Anisotropic Rabi model with a Kerr term: lowest level of a sector

A doublet (σz = ±1, σ₊ = σ₋† = |↑⟩⟨↓|) couples to an untruncated oscillator a. In units of a's quantum,
H = a†a + 0.5σz + 0.02a†²a² + 1.5(aσ₊ + a†σ₋) + 0.8(a†σ₊ + aσ₋).
Enclose the lowest energy E among the states that H connects to |0,↓⟩ (no quanta).

Bounds are rounded outwards (lower ones down, upper ones up). Gaps, misses and percentage errors come from the printed numbers.

aσ₊ annihilates |0,↓⟩, and a†σ₊ and a†σ₋ alternately generate |0,↓⟩, |1,↑⟩, |2,↓⟩, |3,↑⟩, |4,↓⟩, …. In this chain d(n) = ⟨n|H|n⟩ and β(n) = ⟨n−1|H|n⟩², counting sites from 0.
|2j,↓⟩: d(2j) = 2j − 0.5 + 0.02(2j)(2j−1) = 0.08j² + 1.96j − 0.5, β(2j) = 2.25(2j).
|2j+1,↑⟩: d(2j+1) = (2j+1) + 0.5 + 0.02(2j+1)(2j) = 0.08j² + 2.04j + 1.5, β(2j+1) = 0.64(2j+1).
Thus d = −0.5, 1.5, 1.54, 3.62, 3.74, 5.9, 6.1, 8.34, … and β = 0, 0.64, 4.5, 1.92, 9, 3.2, 13.5, 4.48, ….

For any weight q > 0, a link can lower the energy by at most qψ(n)² + (β/q)ψ(n−1)², by a completed square. So H ≥ diag R, with R(n) = d(n) − q(n) − β(n+1)/q(n+1) and q(0) = 0. The weights q(2j) = 2j and q(2j+1) = 0.64(2j+1) give
R(2j) = 0.08j² + 1.96j − 0.5 − 2j − 1 = 0.08j² − 0.04j − 1.5,
R(2j+1) = 0.08j² + 2.04j + 1.5 − 0.64(2j+1) − 2.25 = 0.08j² + 0.76j − 1.39.
So R = −1.5, −1.39, −1.46, −0.55, −1.26, … and E ≥ R(0) = −1.5.

Now keep sites 0 to 7 exact. For the tail, q(2j) = 2j and q(2j+1) = 0.8(2j+1) give
R(2j) = 0.08j² + 1.96j − 0.5 − 2j − 0.8 = 0.08j² − 0.04j − 1.3,
R(2j+1) = 0.08j² + 2.04j + 1.5 − 0.8(2j+1) − 2.25 = 0.08j² + 0.44j − 1.55.
Beyond site 7, R(n) ≥ R(8) = −0.18 ≥ x = −1.322, so there the pivots of H − x, eliminated inwards by p(n) = d(n) − x − β(n+1)/p(n+1), are at least q(n). From q(8) = 8, rounding down:
p(7): 9.662 − 18/8 → 7.412
p(6): 7.422 − 4.48/7.412 → 6.817
p(5): 7.222 − 13.5/6.817 → 5.241
p(4): 5.062 − 3.2/5.241 → 4.451
p(3): 4.942 − 9/4.451 → 2.919
p(2): 2.862 − 1.92/2.919 → 2.204
p(1): 2.822 − 4.5/2.204 → 0.78
p(0): 0.822 − 0.64/0.78 → 0.001
All are positive, so E ≥ −1.322. The state ψ = (19, −20, 19, −9, 6, −2, 1) has Σψ² = 1244 and Σdψ² = −180.5 + 600 + 555.94 + 293.22 + 134.64 + 23.6 + 6.1 = 1433, and the links subtract 2(380√0.64 + 380√4.5 + 171√1.92 + 54√9 + 12√3.2 + 2√13.5) ≥ 3075.7, so ⟨H⟩ ≤ (1433 − 3075.7)/1244 ≤ −1.32.

The coupling lowers the level by S = d(0) − E ≈ 0.821. Each row is a separate certificate, whose pivots keep more digits than the worked ones.
last site kept | lower (pivots) | upper (chain cut there) | gap/S | time
1 | −1.44 | −0.78 | 0.80 | 3 ms
2 | −1.37 | −1.15 | 0.27 | 3 ms
4 | −1.328 | −1.306 | 0.027 | 3 ms
6 | −1.32154 | −1.32078 | 9.3e-4 | 4 ms
8 | −1.321306 | −1.321293 | 1.6e-5 | 4 ms
10 | −1.321301698 | −1.321301600 | 1.2e-7 | 4 ms

The bound −1.5 misses by 22% of S, of which 69% is ⟨R⟩ − R(0) and 31% the dropped squares. Uncertified, ⟨a†a⟩ ≈ 1.23 and ⟨σz⟩ ≈ −0.236.

Second-order perturbation theory about site 0 gives −0.5 − 0.64/2 ≈ −0.820, which is too high by 61% of S. Fourth order adds (0.64/2²)(0.64/2 − 4.5/2.04) ≈ −0.302, and the sum, −1.122, is too high by 24% of S. Without the odd links (rotating-wave approximation) the lowest level is in the pair |1,↑⟩, |2,↓⟩, at 1.52 − √(0.02² + 4.5) ≈ −0.6014, which is too high by 88% of S.

With the couplings scaled by λ, new round weights, and the miss and S taken from each row's upper bound:
λ | bound from the least R | E | its miss/S
0.25 | −0.5400 | [−0.5213, −0.5212] | 89%
0.5 | −0.6600 | [−0.6036, −0.6035] | 55%
1.5 | −3.320 | [−2.870, −2.869] | 19%
2 | −6.33 | [−4.93, −4.92] | 32%
3 | −12.75 | [−10.34, −10.33] | 25%